Raising a lower bound a few operators at a time: 7 electrons in 7 orbitals of TiH₄⁻ with its Ti–H5 bond stretched to 2.80 Å

TiH₄⁻, tetrahedral at the metal, with its Ti–H5 bond stretched from 1.73 to 2.80 Å. Bond lengths in Å: Ti–H2, Ti–H4 1.73. We keep 7 electrons in 7 localized ROHF/def2-SVP orbitals of the doublet, and freeze the other 20. Filled in the mean field: 1 = σ(Ti–H2), 2 = σ(Ti–H4), 3 = σ(Ti–H5). Half filled: 4 = d(Ti). Empty: 5 = d′(Ti), 6 = d′′(Ti), 7 = d′′′(Ti).

Let a_p and b_p remove an up and a down electron from orbital p, and E_pq = a_p†a_q + b_p†b_q. Then H = Σ h_pq E_pq + ½ Σ (pq|rs) (E_pq E_rs − δ_qr E_ps) is defined by these rounded integrals, with h_pq = h_qp and (pq|rs) = (qp|rs) = (rs|pq). Any others are set to zero. That can drop small repulsion integrals, apart from their mean field, which we add to h. With that and the rounding, this H is only a model of the active space. Energies are in millihartree.
h11 = −1869, h22 = −1869, h33 = −1422, h44 = −2058, h55 = −2011, h66 = −1917, h77 = −1918, h12 = −18, h13 = −9, h14 = −2, h16 = −32, h17 = −123, h23 = −9, h24 = −2, h26 = −32, h27 = 123, h36 = 110, h57 = −11
(11|11) = 540, (11|22) = 210, (11|33) = 159, (11|44) = 331, (11|55) = 328, (11|66) = 304, (11|77) = 341, (22|22) = 540, (22|33) = 159, (22|44) = 331, (22|55) = 328, (22|66) = 304, (22|77) = 341, (33|33) = 454, (33|44) = 213, (33|55) = 212, (33|66) = 245, (33|77) = 205, (44|44) = 706, (44|55) = 607, (44|66) = 576, (44|77) = 608, (55|55) = 635, (55|66) = 546, (55|77) = 567, (66|66) = 547, (66|77) = 520, (77|77) = 594
(15|15) = 7, (17|17) = 37, (25|25) = 7, (27|27) = 37, (36|36) = 32, (45|45) = 28, (46|46) = 18, (47|47) = 18, (56|56) = 19, (57|57) = 22, (67|67) = 19
(11|16) = 13, (11|17) = −40, (11|27) = −29, (11|36) = −26, (11|47) = 7, (11|56) = −9, (22|17) = 29, (22|26) = 13, (22|27) = 40, (22|36) = −26, (22|47) = −7, (22|56) = 9, (33|17) = 12, (33|27) = −12, (33|36) = 56, (33|57) = 6, (44|16) = 19, (44|17) = 82, (44|26) = 19, (44|27) = −82, (44|36) = −63, (55|16) = 20, (55|17) = 71, (55|26) = 20, (55|27) = −71, (55|36) = −59, (66|16) = 15, (66|17) = 65, (66|26) = 15, (66|27) = −65, (66|36) = −49, (66|57) = 8, (77|12) = −6, (77|16) = 20, (77|17) = 72, (77|26) = 20, (77|27) = −72, (77|36) = −56
(17|27) = −13, (17|36) = −9, (27|36) = 9, (45|67) = 10, (47|56) = −6

E₀ is the lowest energy of this finite-basis H for 7 electrons with total spin 1/2. ⟨H⟩ is linear in the moments γ_pq = ⟨E_pq⟩ and Γ(pq|rs) = ⟨E_pq E_rs⟩ − δ_qr γ_ps, the spin-free one- and two-electron reduced density matrices (RDMs). As H is real, we can take the state to be real, with γ_pq = γ_qp and Γ(pq|rs) = Γ(rs|pq) = Γ(qp|sr). Minimizing ⟨H⟩ over all values of the moments that meet a chosen set of necessary conditions is a semidefinite program, and gives a lower bound (the variational 2-RDM method, or bootstrap).

Our operators are the excitations E_pq, the triplet excitations M_pq = √6 b_p†a_q, the singlet pairs S_pq = b_q a_p + b_p a_q, the triplet pairs T_pq = √6 a_q a_p, the hole pairs S† and T†, and c_p = √2 a_p and c†. The square roots only clear fractions. Averaging a state over all directions of its spin leaves γ and Γ unchanged, so we always do so, for trial states too. Then γ and Γ determine the averages of our operators' products. Normal ordering gives
⟨E_pq†E_rs⟩ = δ_pr γ_qs + Γ(qp|rs)
⟨M_pq†M_rs⟩ = 3δ_pr γ_qs − Γ(qp|rs) − 2Γ(qs|rp)
⟨S_pq†S_rs⟩ = Γ(pr|qs) + Γ(ps|qr)
⟨T_pq†T_rs⟩ = Γ(pr|qs) − Γ(ps|qr)
For holes, add 2δ_pq w_rs + 2δ_rs w_pq − δ_ps w_rq − δ_rq w_ps to each Γ(pq|rs), where w = δ − γ.

The N-representability conditions that we impose are:
- Sum rules, two for the number of electrons and one for the total spin: Σ γ_pp = 7, Σ_r Γ(pq|rr) = 6γ_pq and Σ Γ(pq|qp) = −12.
- Box bounds: 0 ≤ γ_pp ≤ 2, 0 ≤ Γ(pp|qq) ≤ 4, and any other γ is within ±1 and Γ within ±2.
- ⟨A†A⟩ ≥ 0 for each single operator A above.
- The square O†O has ⟨O†O⟩ ≥ 0 for every real combination O of the operators in a chosen basis, so that their moment matrix ⟨A†B⟩ is positive semidefinite. It has a block for each type of operator, and the constant 1 counts as type E. Complete blocks give the P (S, T), Q (S†, T†) and G (E, M) conditions.

This H is small enough to diagonalize, so we do that first. To make a trial state, we take the main kets of the exact lowest state, and optimize and round their amplitudes. This trial state, which we don't normalize, gives an upper bound. In its kets, pq creates the singlet pair a_p†b_q† + a_q†b_p†, pp creates a_p†b_p†, and a lone p creates a_p†.
ψ = 500|11 22 33 4⟩ − 19|11 22 66 4⟩ − 18|11 33 77 4⟩ − 18|22 33 77 4⟩ − 10|11 22 36 4⟩ − 9|12 33 77 4⟩ − 7|11 27 36 4⟩ + 7|17 22 36 4⟩ − 5|11 27 33 4⟩ + 5|17 22 33 4⟩ − 3|11 33 55 4⟩ − 3|22 33 55 4⟩ − 2|11 27 66 4⟩ − 2|11 36 77 4⟩ + 2|17 22 66 4⟩ − 2|22 36 77 4⟩ − |12 36 77 4⟩
Its energy is U ≈ −6987.270, and its correlation energy, counted from its first ket, is 5.3. The orbitals hold 2.00, 2.00, 1.99, 1.00, 0.00, 0.01 and 0.01 electrons, each rounded separately. By the gap we mean U minus the lower bound, and by a gain or loss a rise or fall of the lower bound. We also solve with complete blocks beforehand, and use that bound and E₀ to judge our progress and decide when to stop.

We start from 67 operators, and add 8 by a quick search that, after each solve, takes the candidate with the highest estimated gain per operator. That gives this basis:
Complete blocks: c, c†
Block E: 1, E11, E16, E17, E22, E26, E27, E33, E36, E44, E45, E47, E54, E55, E57, E63, E65, E66, E71, E76, E77
Block M: M11, M17, M22, M33, M36, M44, M45, M54, M55, M63, M66, M71, M77
Block S: S11, S17, S22, S33, S36, S44, S45, S55, S66, S77
Block S†: S11†, S17†, S22†, S33†, S36†, S44†, S45†, S55†, S66†, S77†
Block T: T17, T36, T45
Block T†: T17†, T27†, T36†, T45†
The bound is then −7026.3.

At each step we look for single operators or small groups that would rule out the current minimizer, and shortlist them, mainly by cheap estimates that use ψ. We try each candidate by solving again, and keep the one that raises the bound most per operator. Those that we show or work through are picked afterwards: the winner, and a sample that favours large gains and violations. Choices are made before rounding, and ties or very near ties are broken arbitrarily. Gains, losses and computed bounds follow from the rounded gaps, so a very small gain or loss shows as zero. Moments, matrix entries, weights and other diagnostics are each rounded from unrounded values, so they can disagree in the last digits, or show as zero when small. Numbers are computed in floating point unless they are called proved. Proved bounds are rounded outwards, and the windows between them come from the printed numbers, as do percentages. By the minimizer we mean the optimal moments, taken near their analytic centre if they aren't unique.

In tables, O combines the new operators, and perhaps some already in the basis, so that its square has a negative average at the minimizer.

Steps 1 to 5, showing only what we keep:
step | gap | add | O | ⟨O†O⟩ | in ψ | gain
1 | 39.0 | E56 | E47 − E56 | −3.8 | 0.01 | 24.3
2 | 14.70 | E72 | E77 − 0.8 E27 − 0.3 E72 | −0.13 | 0.17 | 7.07
3 | 7.63 | E67 | E45 + E67 | −0.42 | 0.008 | 2.36
4 | 5.27 | S27† | S22† + 0.8 S27† | −0.092 | 0.0038 | 1.96
5 | 3.31 | S27 | S55 − 0.9 S27 | −0.24 | 0.005 | 0.20

The dual solution is a certificate: it writes ⟨H⟩ as the bound plus nonnegative terms, such as weighted squares. A term's slack is its value in ψ, so the slacks add up to the gap and show where the bound, or ψ, falls short. In a tight certificate, an operator's square can therefore have a large weight only if the operator nearly annihilates ψ. A certificate's split into squares isn't unique, so squares that we quote in different places can come from different splits.

Step 6. The gap is 3.11. We try 29 candidates, and show 6.
Slack in each block or other part of the certificate, leaving out any that rounds to zero: box bounds 0.10, single operators 0.51, E 2.01, M 0.03, S 0.08, S† 0.15, T† 0.01, c† 0.22.
Gains from some candidates: E34 → 0.03; E73 → 0.00; M34 → 0.00; M67 → 0.05; M72 → 0.12; T23† and T24† → 0.00.
A larger group can help where its members can't. So when progress is slow, we may also add many of a block's operators at once, and repeatedly drop those that the certificate needs least. Of the groups along the way that are small enough for one step (never over 14) and keep over 15% of the gain that the pruning starts with, we take the one that gains most per operator. Blocks that are hardly violated or lack fewer than four operators are left out. A dash means that the operators added gain too little to be worth pruning, or that pruning left no such group.
block | lowest eigenvalue if complete | missing operators | gain from all | group left by pruning | its gain | per operator
E | −0.21 | 26 | 0.38 | E12, E14, E21, E24, E34, E41, E75 | 0.18 | 0.026
M | −0.23 | 36 | 1.43 | M16, M26, M27, M72 | 0.67 | 0.17
S | −0.10 | 17 | 0.40 | S57, S67 | 0.25 | 0.13
S† | −0.037 | 17 | 0.55 | S12†, S13† | 0.48 | 0.24
T | −0.091 | 18 | 0.03 | – | – | –
T† | −0.25 | 17 | 0.11 | – | – | –
We keep S12† and S13†.
Along the way we also measured S12† alone, which would have gained 0.47. That is more per operator than our choice, but we take only groups from pruning.

Step 7. The gap is 2.634. We try 30 candidates, and show 7.
Gains from some candidates: E34 → 0.036; M16 → 0.082; M34 → 0.000; S16 → 0.039; S57 → 0.093; T13† and T14† → 0.116; T46† → 0.000.
We again try pruning whole blocks.
block | lowest eigenvalue if complete | missing operators | gain from all | group left by pruning | its gain | per operator
E | −0.21 | 26 | 0.437 | E12, E13, E14, E21, E24, E31, E37, E41, E42, E73, E75 | 0.341 | 0.031
M | −0.24 | 36 | 1.033 | M27, M67, M72 | 0.257 | 0.086
S | −0.10 | 17 | 0.463 | S12, S57, S67 | 0.305 | 0.102
S† | −0.037 | 15 | 0.077 | – | – | –
T | −0.10 | 18 | 0.026 | – | – | –
T† | −0.26 | 17 | 0.244 | T12†, T13†, T23†, T26† | 0.142 | 0.036
We keep S12, S57 and S67.
Along the way we also measured S67 alone, which would have gained 0.132. That is more per operator than our choice, but we take only groups from pruning.

Step 8. The gap is 2.329. We try 30 candidates, and show 11.
Terms with most slack, taking at most one from each block: the square of E33 + 0.69 E11 + 0.66 E22 − 4.61 + … with weight 114 has 0.7; the square of c1† + c2† + 0.09 c3† + 0.05 c4† + … with weight 43 has 0.18.
(a) The minimizer has γ34 = −0.10 (0.00 in ψ; coefficient 0 in ⟨H⟩) and Γ(34|44) = −0.09 (0.00 in ψ; coefficient 0 in ⟨H⟩). For A = E44, B = E55, C = E11 and D = E43,
⟨A†A⟩ = γ44 + Γ(44|44) = 0.977
⟨A†B⟩ = Γ(44|55) = 0, ⟨B†B⟩ = γ55 + Γ(55|55) = 0.018
⟨A†C⟩ = Γ(11|44) = 1.953, ⟨B†C⟩ = Γ(11|55) = 0.031, ⟨C†C⟩ = γ11 + Γ(11|11) = 3.98
⟨A†D⟩ = γ34 + Γ(34|44) = −0.194, ⟨B†D⟩ = Γ(34|55) = −0.09, ⟨C†D⟩ = Γ(11|34) = −0.09, ⟨D†D⟩ = γ33 + Γ(34|43) = 1.01
So O = A + 0.9B − 0.5C + 0.2D has ⟨O†O⟩ = −0.046, against 0.042 in ψ.
Adding E43 gains 0.000.
(b) The minimizer has γ66 = 0.018 (0.005 in ψ) and Γ(11|33) = 3.957 (3.981 in ψ). For A = T13† and B = T36†,
⟨A†A⟩ = 6 − 3γ11 − 3γ33 + Γ(11|33) − Γ(13|31) = 0
⟨A†B⟩ = 3γ16 + Γ(13|36) − Γ(16|33) = −0.016, ⟨B†B⟩ = 6 − 3γ33 − 3γ66 + Γ(33|66) − Γ(36|63) = 0
So O = A + B has ⟨O†O⟩ = −0.032, against 0.0014 in ψ.
Adding T13† gains 0.118.
(c) The minimizer has Γ(36|57) = 0.030 (0.000 in ψ; coefficient 0 in ⟨H⟩), γ55 = 0.017, γ66 = 0.018, Γ(36|63) = 0.000 and Γ(57|75) = −0.005. For O = E75 − 0.9 E36,
⟨O†O⟩ = [γ55 + Γ(57|75)] + 0.81[γ66 + Γ(36|63)] − 1.8Γ(36|57) = 0.012 + 0.015 − 0.054 = −0.027, against 0.0065 in ψ.
Adding E75 gains 0.017.
Gains from other candidates: E34 → 0.049; M34 → 0.000; S26 → 0.035; T35 → 0.000; T13† and T14† → 0.118; T13† and T34† → 0.118; T23† and T24† → 0.000; T46† → 0.000.
We keep T13†, which puts a triplet pair into σ(Ti–H2) and σ(Ti–H5). Since T13† puts an electron into the nearly full σ(Ti–H2), it nearly annihilates ψ, and its square averages to only 0.0014 there. The new certificate has T13† in the square of T13† + 0.39 T36†, with weight 19.

Step 9. The gap is 2.211. We try 30 candidates, and show 4.
Gains from some candidates: E75 → 0.013; M34 → 0.000; S57† → 0.000; T67† → 0.062.
We again try pruning whole blocks.
block | lowest eigenvalue if complete | missing operators | gain from all | group left by pruning | its gain | per operator
E | −0.20 | 26 | 0.256 | E34, E37 | 0.046 | 0.023
M | −0.22 | 36 | 0.687 | M12, M13, M16, M21, M24, M26, M27, M31, M37, M42, M62, M67, M72, M73 | 0.532 | 0.038
S | −0.10 | 14 | 0.113 | – | – | –
S† | −0.035 | 15 | 0.049 | – | – | –
T | −0.091 | 18 | 0.019 | – | – | –
T† | −0.24 | 16 | 0.128 | – | – | –
We keep T67†, which puts a triplet pair into d′′(Ti) and d′′′(Ti).

Step 10. The gap is 2.149. We try 28 candidates, and show 10.
(a) The minimizer has Γ(46|57) = −0.004 (0.000 in ψ; coefficient 0 in ⟨H⟩) and Γ(47|56) = 0.004 (0.000 in ψ; coefficient −12 in ⟨H⟩, counting every term with this moment). For A = T45 and B = T67,
⟨A†A⟩ = Γ(44|55) − Γ(45|54) = 0.0005
⟨A†B⟩ = Γ(46|57) − Γ(47|56) = −0.0076, ⟨B†B⟩ = Γ(66|77) − Γ(67|76) = 0.018
So O = A + 0.4B has ⟨O†O⟩ = −0.0027, against 0.00066 in ψ.
Adding T67 gains 0.001.
(b) The minimizer has Γ(26|66) = −0.0103 (0.000 in ψ; coefficient 30 in ⟨H⟩), Γ(22|66) = 0.027, Γ(23|63) = 0, Γ(26|62) = −0.009, Γ(33|33) = 1.98, Γ(36|36) = −0.10 and Γ(66|66) = 0.006. For O = S66 + 0.7 S26 + 0.05 S33,
⟨O†O⟩ = 2Γ(66|66) + 0.49[Γ(22|66) + Γ(26|62)] + 0.005Γ(33|33) + 2.8Γ(26|66) + 0.2Γ(36|36) + 0.14Γ(23|63) = 0.0120 + 0.0088 + 0.0099 − 0.0288 − 0.0200 + 0.0000 = −0.0181, against 0.0034 in ψ.
Adding S26 gains 0.029.
(c) The minimizer has Γ(11|33) = 3.961 (3.981 in ψ). For A = S13† and B = S67†,
⟨A†A⟩ = 2 − γ11 − γ33 + Γ(11|33) + Γ(13|31) = 0.0002
⟨A†B⟩ = Γ(16|37) + Γ(17|36) = 0.072, ⟨B†B⟩ = 2 − γ66 − γ77 + Γ(66|77) + Γ(67|76) = 1.97
So O = A − 0.04B has ⟨O†O⟩ = −0.0024, against 0.0014 in ψ.
Adding S67† gains 0.062.
Gains from other candidates: E75 → 0.016; M34 → 0.000; M62 → 0.000; S13 → 0.041; S35 → 0.000; T35 → 0.000; T14† → 0.000.
We keep S67†, which puts a singlet pair into d′′(Ti) and d′′′(Ti). To see why S13† and S67† go together, note that S13†|17 22 36 4⟩ = S67†|11 22 33 4⟩. These kets have amplitudes 7 and 500 in ψ, so they cancel in S13† − 0.014 S67†. Its square averages to 0.000080 in ψ, against 0.00046 for S13† alone. The new certificate has S67† in the square of S13† − 0.14 S36† − 0.06 S11† − 0.016 S67† + …, with weight 52.

Step 11. The gap is 2.087. We try 28 candidates, and show 9.
Slack by part: box bounds 0.08, single operators 0.40, E 1.10, M 0.02, S 0.09, S† 0.16, T† 0.02, c† 0.22.
(a) The minimizer has Γ(26|66) = −0.0105 (0.000 in ψ; coefficient 30 in ⟨H⟩), Γ(22|66) = 0.026, Γ(23|63) = 0, Γ(26|62) = −0.008, Γ(33|33) = 1.98, Γ(36|36) = −0.10 and Γ(66|66) = 0.006. For O = S66 + 0.7 S26 + 0.05 S33,
⟨O†O⟩ = 2Γ(66|66) + 0.49[Γ(22|66) + Γ(26|62)] + 0.005Γ(33|33) + 2.8Γ(26|66) + 0.2Γ(36|36) + 0.14Γ(23|63) = 0.0120 + 0.0088 + 0.0099 − 0.0294 − 0.0200 + 0.0000 = −0.0187, against 0.0034 in ψ.
Adding S26 gains 0.032.
(b) The minimizer has γ34 = −0.10 (0.00 in ψ; coefficient 0 in ⟨H⟩). For A = T13† and B = T14†,
⟨A†A⟩ = 6 − 3γ11 − 3γ33 + Γ(11|33) − Γ(13|31) = 0.00
⟨A†B⟩ = −3γ34 + Γ(11|34) − Γ(13|41) = 0.21, ⟨B†B⟩ = 6 − 3γ11 − 3γ44 + Γ(11|44) − Γ(14|41) = 0.02
So O = A − 0.9B has ⟨O†O⟩ = −0.36, against 0.007 in ψ.
Adding T14† gains 0.000.
(c) The minimizer has Γ(34|55) = −0.08 (0.00 in ψ; coefficient 0 in ⟨H⟩), γ44 = 0.98, γ55 = 0.02, Γ(34|43) = −0.98 and Γ(55|55) = 0.00. For O = E34 + 0.9 E55,
⟨O†O⟩ = [γ44 + Γ(34|43)] + 0.81[γ55 + Γ(55|55)] + 1.8Γ(34|55) = 0.000 + 0.016 − 0.144 = −0.128, against 0.003 in ψ.
Adding E34 gains 0.036.
Gains from other candidates: E75 → 0.017; M34 → 0.000; S15 → 0.004; S46 → 0.009; T23†, T24† and T34† → 0.000; T46† → 0.000.
We keep E34, which moves an electron from d(Ti) to σ(Ti–H5). Since E34 puts an electron into the nearly full σ(Ti–H5), it nearly annihilates ψ, and its square averages to only 0.0027 there. The new certificate has E34 in the square of E34 + 0.08, with weight 5.1.

Step 12. The gap is 2.051. We try 35 candidates, and show 8.
add | O | ⟨O†O⟩ | in ψ | gain
E24 | E24 − 0.8 E55 | −0.041 | 0.0024 | 0.002
E43 | E44 − 0.5 E33 + 0.5 E77 + 0.1 E43 | −0.0069 | 0.017 | 0.029
E75 | E75 + 0.8 E27 − 0.8 E36 | −0.086 | 0.0009 | 0.015
M34 | M11 − M34 | −0.29 | 0.013 | 0.020
S26 | S66 + 0.7 S26 + 0.05 S33 | −0.017 | 0.0034 | 0.024
S34 | S44 + 0.1 S34 | −0.020 | 0.010 | 0.033
S14† | S13† + S14† | −0.14 | 0.003 | 0.000
T46† | T36† − 0.1 T46† | −0.015 | 0.030 | 0.000
We keep S34, which takes a singlet pair from σ(Ti–H5) and d(Ti).
A wider check afterwards shows that we missed M26, which would have gained slightly more per operator.

Step 13. The gap is 2.018. We try 35 candidates, and show 11.
(a) The minimizer has Γ(46|57) = −0.004 (0.000 in ψ; coefficient 0 in ⟨H⟩) and Γ(47|56) = 0.004 (0.000 in ψ; coefficient −12 in ⟨H⟩). For A = T45 and B = T67,
⟨A†A⟩ = Γ(44|55) − Γ(45|54) = 0.0008
⟨A†B⟩ = Γ(46|57) − Γ(47|56) = −0.0073, ⟨B†B⟩ = Γ(66|77) − Γ(67|76) = 0.018
So O = A + 0.4B has ⟨O†O⟩ = −0.0022, against 0.00066 in ψ.
Adding T67 gains 0.001.
(b) The minimizer has Γ(26|66) = −0.0104 (0.000 in ψ; coefficient 30 in ⟨H⟩), Γ(22|66) = 0.025, Γ(23|63) = 0, Γ(26|62) = −0.008, Γ(33|33) = 1.98, Γ(36|36) = −0.10 and Γ(66|66) = 0.006. For O = S66 + 0.7 S26 + 0.05 S33,
⟨O†O⟩ = 2Γ(66|66) + 0.49[Γ(22|66) + Γ(26|62)] + 0.005Γ(33|33) + 2.8Γ(26|66) + 0.2Γ(36|36) + 0.14Γ(23|63) = 0.0120 + 0.0083 + 0.0099 − 0.0291 − 0.0200 + 0.0000 = −0.0189, against 0.0034 in ψ.
Adding S26 gains 0.033.
(c) The minimizer has Γ(36|57) = 0.028 (0.000 in ψ; coefficient 0 in ⟨H⟩), Γ(27|57) = −0.025 (0.000 in ψ; coefficient 0 in ⟨H⟩), γ55 = 0.017, γ66 = 0.015, γ77 = 0.018, Γ(27|63) = 0.013, Γ(27|72) = −0.006, Γ(36|63) = 0.001 and Γ(57|75) = −0.006. For O = E75 + 0.8 E27 − 0.8 E36,
⟨O†O⟩ = [γ55 + Γ(57|75)] + 0.64[γ77 + Γ(27|72)] + 0.64[γ66 + Γ(36|63)] + 1.6Γ(27|57) − 1.6Γ(36|57) − 1.28Γ(27|63) = 0.011 + 0.008 + 0.010 − 0.040 − 0.045 − 0.017 = −0.073, against 0.0009 in ψ.
Adding E75 gains 0.016.
Gains from other candidates: M24 and M37 → 0.000; M34 → 0.001; M72 → 0.008; M75 → 0.001; S34† → 0.002; T26, T34 and T46 → 0.006; T26, T46 and T57 → 0.013; T23† and T34† → 0.001.
We keep S26, which takes a singlet pair from σ(Ti–H4) and d′′(Ti).

Step 14. The gap is 1.985. We try 25 candidates, and show 11.
(a) The minimizer has Γ(23|63) = 0.085 (0.00 in ψ; coefficient 0 in ⟨H⟩), γ33 = 1.99, γ66 = 0.01, Γ(22|33) = 3.96, Γ(23|32) = −1.98, Γ(33|66) = 0.01 and Γ(36|63) = 0.00. For O = M23 + M36,
⟨O†O⟩ = [3γ33 − 2Γ(22|33) − Γ(23|32)] + [3γ66 − 2Γ(33|66) − Γ(36|63)] − 6Γ(23|63) = 0.03 + 0.01 − 0.51 = −0.47, against 0.021 in ψ.
Adding M23 gains 0.021.
(b) The minimizer has γ22 = 1.99, γ33 = 1.990, Γ(22|66) = 0.02, Γ(26|62) = −0.01 and Γ(33|33) = 1.98. For O = S26† − S33†,
⟨O†O⟩ = [2 − γ22 − γ66 + Γ(22|66) + Γ(26|62)] + [4 − 4γ33 + 2Γ(33|33)] − 4Γ(23|63) = 0.01 + 0.00 − 0.34 = −0.33, against 0.010 in ψ.
Adding S26† gains 0.038.
(c) The minimizer has Γ(33|46) = 0.13 (0.00 in ψ; coefficient 0 in ⟨H⟩). For A = T36† and B = T34†,
⟨A†A⟩ = 6 − 3γ33 − 3γ66 + Γ(33|66) − Γ(36|63) = 0.00
⟨A†B⟩ = −3γ46 + Γ(33|46) − Γ(34|63) = 0.09, ⟨B†B⟩ = 6 − 3γ33 − 3γ44 + Γ(33|44) − Γ(34|43) = 0.03
So O = A − 0.9B has ⟨O†O⟩ = −0.14, against 0.007 in ψ.
Adding T34† gains 0.000. The new minimizer satisfies this square mainly by moving Γ(33|46) from 0.127 to 0.042.
Gains from other candidates: E23 → 0.021; E35 → 0.000; E64 → 0.000; E75 → 0.018; M16 → 0.006; M24 → 0.000; M35 → 0.000; T23†, T25† and T34† → 0.000.
We keep S26†, which puts a singlet pair into σ(Ti–H4) and d′′(Ti).

Step 15. The gap is 1.947. We try 27 candidates, and show 5.
Gains from some candidates: E75 → 0.018; M24 → 0.000; S15 → 0.004; S35 → 0.000; S34† → 0.005.
We again try pruning whole blocks.
block | lowest eigenvalue if complete | missing operators | gain from all | group left by pruning | its gain | per operator
E | −0.10 | 25 | 0.238 | E12, E21, E37, E73 | 0.089 | 0.022
M | −0.21 | 36 | 0.553 | M27, M67, M72 | 0.092 | 0.031
S | −0.081 | 12 | 0.083 | S46, S56 | 0.065 | 0.033
S† | −0.11 | 13 | 0.032 | – | – | –
T | −0.037 | 18 | 0.023 | – | – | –
T† | −0.12 | 15 | 0.166 | T12†, T23†, T26† | 0.128 | 0.043
We keep T12†, T23† and T26†.
Along the way we also measured T12† alone, which would have gained 0.046. That is more per operator than our choice, but we take only groups from pruning.

Step 16. The gap is 1.819. We try 26 candidates, and show 6.
Gains from some candidates: E75 → 0.011; M35 → 0.000; M72 → 0.051; S56 → 0.012; T26 → 0.000; T67 → 0.000.
We again try pruning whole blocks.
block | lowest eigenvalue if complete | missing operators | gain from all | group left by pruning | its gain | per operator
E | −0.22 | 25 | 0.359 | E12, E21, E32, E37, E73 | 0.156 | 0.031
M | −0.38 | 36 | 0.606 | M12, M16, M21, M26, M27, M72 | 0.247 | 0.041
S | −0.22 | 12 | 0.108 | – | – | –
S† | −0.11 | 13 | 0.273 | S16†, S23† | 0.264 | 0.132
T | −0.10 | 18 | 0.020 | – | – | –
T† | −0.24 | 12 | 0.038 | – | – | –
We keep S16† and S23†.
Along the way we also measured S23† alone, which would have gained 0.251. That is more per operator than our choice, but we take only groups from pruning.

Step 17. The gap is 1.555. We try 25 candidates, and show 11.
Slack by part: box bounds 0.11, single operators 0.32, E 0.68, M 0.02, S 0.07, S† 0.13, T† 0.06, c† 0.17.
Terms with most slack: the square of E33 − 0.82 E17 + 0.78 E27 − 4.39 + … with weight 80 has 0.28; the square of c1† + c2† + 0.22 c3† + 0.05 c4† + … with weight 41 has 0.17; the square of T47 with weight 8.0 has 0.10.
(a) The minimizer has Γ(35|55) = −0.042 (0.00 in ψ; coefficient 0 in ⟨H⟩), γ55 = 0.014, Γ(33|55) = 0.02, Γ(35|53) = −0.01 and Γ(55|55) = 0.00. For O = M35 − 0.9 M55,
⟨O†O⟩ = [3γ55 − 2Γ(33|55) − Γ(35|53)] + 0.81[3γ55 − 3Γ(55|55)] + 5.4Γ(35|55) = 0.012 + 0.034 − 0.227 = −0.181, against 0 in ψ.
Adding M35 gains 0.000. The new minimizer satisfies this square mainly by moving Γ(35|55) from −0.042 to 0.
(b) The minimizer has Γ(23|66) = −0.004 (0.000 in ψ; coefficient 0 in ⟨H⟩) and Γ(33|66) = 0.007 (0.002 in ψ). For A = M36, B = M26 and C = M63,
⟨A†A⟩ = 3γ66 − 2Γ(33|66) − Γ(36|63) = 0.014
⟨A†B⟩ = −2Γ(23|66) − Γ(26|63) = 0.010, ⟨B†B⟩ = 3γ66 − 2Γ(22|66) − Γ(26|62) = 0.005
⟨A†C⟩ = −3Γ(36|36) = 0.27, ⟨B†C⟩ = −3Γ(26|36) = −0.01, ⟨C†C⟩ = 3γ33 − 2Γ(33|66) − Γ(36|63) = 5.96
So O = A − 0.8B − 0.05C has ⟨O†O⟩ = −0.012, against 0.0023 in ψ.
Adding M26 gains 0.057.
Gains from other candidates: E46 → 0.000; E74 → 0.006; E75 → 0.008; M12 → 0.028; M15 and M56 → 0.004; S16 → 0.038; S34† → 0.002; T26 → 0.000; T34† → 0.000.
We keep M26, which moves an electron from d′′(Ti) to σ(Ti–H4) and flips its spin.

Step 18. The gap is 1.498. We try 27 candidates, and show 10.
(a) The minimizer has Γ(15|65) = −0.055 (0.00 in ψ; coefficient 0 in ⟨H⟩), Γ(11|66) = 0.02, Γ(16|61) = −0.01 and Γ(55|55) = 0.00. For O = S16 + S55,
⟨O†O⟩ = [Γ(11|66) + Γ(16|61)] + 2Γ(55|55) + 4Γ(15|65) = 0.01 + 0.00 − 0.22 = −0.21, against 0.005 in ψ.
Adding S16 gains 0.044.
(b) The minimizer has Γ(47|56) = 0.005 (0.000 in ψ; coefficient −12 in ⟨H⟩) and Γ(46|57) = −0.005 (0.000 in ψ; coefficient 0 in ⟨H⟩). For A = T45 and B = T67,
⟨A†A⟩ = Γ(44|55) − Γ(45|54) = 0.0033
⟨A†B⟩ = Γ(46|57) − Γ(47|56) = −0.0106, ⟨B†B⟩ = Γ(66|77) − Γ(67|76) = 0.010
So O = A + 0.7B has ⟨O†O⟩ = −0.0066, against 0.0016 in ψ.
Adding T67 gains 0.002.
(c) The minimizer has Γ(12|66) = 0.009 (0.001 in ψ; coefficient 0 in ⟨H⟩). For A = M66, B = M22, C = M12 and D = M33,
⟨A†A⟩ = 3γ66 − 3Γ(66|66) = 0.013
⟨A†B⟩ = −Γ(22|66) − 2Γ(26|62) = −0.0025, ⟨B†B⟩ = 3γ22 − 3Γ(22|22) = 0.009
⟨A†C⟩ = −Γ(12|66) − 2Γ(16|62) = −0.0096, ⟨B†C⟩ = −3Γ(12|22) = −0.0118, ⟨C†C⟩ = 3γ22 − 2Γ(11|22) − Γ(12|21) = 0.019
⟨A†D⟩ = −Γ(33|66) − 2Γ(36|63) = −0.0118, ⟨B†D⟩ = −Γ(22|33) − 2Γ(23|32) = −0.0001, ⟨C†D⟩ = −Γ(12|33) − 2Γ(13|32) = 0.000, ⟨D†D⟩ = 3γ33 − 3Γ(33|33) = 0.012
So O = A + 0.9B + 0.8C + 0.7D has ⟨O†O⟩ = −0.015, against 0.0018 in ψ.
Adding M12 gains 0.029.
Gains from other candidates: E15 → 0.006; M14 and M37 → 0.000; M15 and M56 → 0.005; M35 → 0.000; S34† → 0.001; T26 → 0.000; T24† → 0.000.
We keep S16, which takes a singlet pair from σ(Ti–H2) and d′′(Ti).

Step 19. The gap is 1.454. We try 24 candidates, and show 5.
Gains from some candidates: E53 → 0.000; E62 → 0.013; E74 → 0.006; M35 → 0.000; T67 → 0.003.
We again try pruning whole blocks.
block | lowest eigenvalue if complete | missing operators | gain from all | group left by pruning | its gain | per operator
E | −0.18 | 25 | 0.252 | E12, E21 | 0.075 | 0.038
M | −0.32 | 35 | 0.319 | M12, M14, M16, M21, M27, M31, M41, M76 | 0.175 | 0.022
S | −0.18 | 11 | 0.058 | S46, S56 | 0.036 | 0.018
S† | −0.066 | 11 | 0.002 | – | – | –
T | −0.087 | 18 | 0.013 | – | – | –
T† | −0.21 | 12 | 0.072 | T16†, T37† | 0.072 | 0.036
We keep E12 and E21.
Along the way we also measured T16† alone, which would have gained 0.060. That is more per operator than our choice, but we take only groups from pruning.

Step 20, showing only what we keep:
step | gap | add | O | ⟨O†O⟩ | in ψ | gain
20 | 1.379 | T16† | T36† − 0.8 T12† + 0.5 T16† | −0.0052 | 0.0029 | 0.041

Step 21. The gap is 1.338. We try 39 candidates, and show 4.
Gains from some candidates: E62 → 0.009; M34 → 0.001; S57† → 0.000; T67 → 0.003.
We again try pruning whole blocks.
block | lowest eigenvalue if complete | missing operators | gain from all | group left by pruning | its gain | per operator
E | −0.066 | 23 | 0.172 | E14, E41 | 0.046 | 0.023
M | −0.17 | 35 | 0.255 | M12, M21, M24, M27, M31, M32, M37, M42, M72 | 0.132 | 0.015
S | −0.034 | 11 | 0.044 | S46, S56 | 0.040 | 0.020
S† | −0.095 | 11 | 0.003 | – | – | –
T | −0.028 | 18 | 0.010 | – | – | –
T† | −0.089 | 11 | 0.013 | – | – | –
We keep E14 and E41.

At step 12 we also tried adding many operators at once and pruning them. Along the way we also measured T12† alone, which would have gained 0.039. That is more per operator than our choice, but we take only groups from pruning. With 29 operators added, the bound is −6988.562 and the gap is 1.292. We stop here to keep the program small.

Gains from completing one block: E → 0.126; M → 0.272; S → 0.055; S† → 0.014; T → 0.020; T† → 0.028.
Completing every block, which gives all of P, Q and G, would leave a gap of 0.683. Adding the T1 and T2 conditions as well, ⟨O†O + OO†⟩ ≥ 0 for every cubic O, would leave 0.107.

To see which of the first 18 choices still matter, we take each out of the final basis in turn:
operators | gain when added | loss if removed now
E56 | 24.3 | 24.11
E72 | 7.07 | 1.064
E67 | 2.36 | 2.45
S27† | 1.96 | 0.423
S27 | 0.20 | 0.059
S12†, S13† | 0.48 | 0.455
S12, S57, S67 | 0.305 | 0.144
T13† | 0.118 | 0.287
T67† | 0.062 | 0.307
S67† | 0.062 | 0.235
E34 | 0.036 | 0.022
S34 | 0.033 | 0.012
S26 | 0.033 | 0.027
S26† | 0.038 | 0.068
T12†, T23†, T26† | 0.128 | 0.352
S16†, S23† | 0.264 | 0.291
M26 | 0.057 | 0.002
S16 | 0.044 | 0.024

The sum-of-squares certificate for the conditions that we chose, rounded to rational numbers and verified in exact arithmetic, proves E₀ ≥ −6988.562. These are some of its main squares:
weight | operator | slack
125 | S22† + 0.37 S27† + 0.13 S11† + 0.04 S77† + … | 0.03
117 | S11† − 0.4 S17† − 0.09 S27† + 0.04 S77† + … | 0.03
113 | S33† + 0.3 S36† + 0.04 S66† + … | 0.02
94 | E33 + 0.68 E27 − 0.68 E17 − 3.52 + … | 0.18
62 | E36 − 0.35 E27 + 0.35 E17 − 0.13 + … | 0.02
35 | S77 + 0.21 S17 − 0.18 S27 + 0.15 S55 + … | 0.02
Note that S22†|11 33 77 4⟩ = S77†|11 22 33 4⟩. These kets have amplitudes −18 and 500 in ψ, so they cancel in S22† + 0.036 S77†. Its square averages to 0.00033 in ψ, against 0.0054 for S22† alone.

With the trial state, we have proved −6988.562 ≤ E₀ ≤ −6987.270, a window of 1.292, or 24% of ψ's correlation energy. Our earlier diagonalization gave E₀ ≈ −6987.340, so the lower bound is off by 1.222 and the upper by 0.070.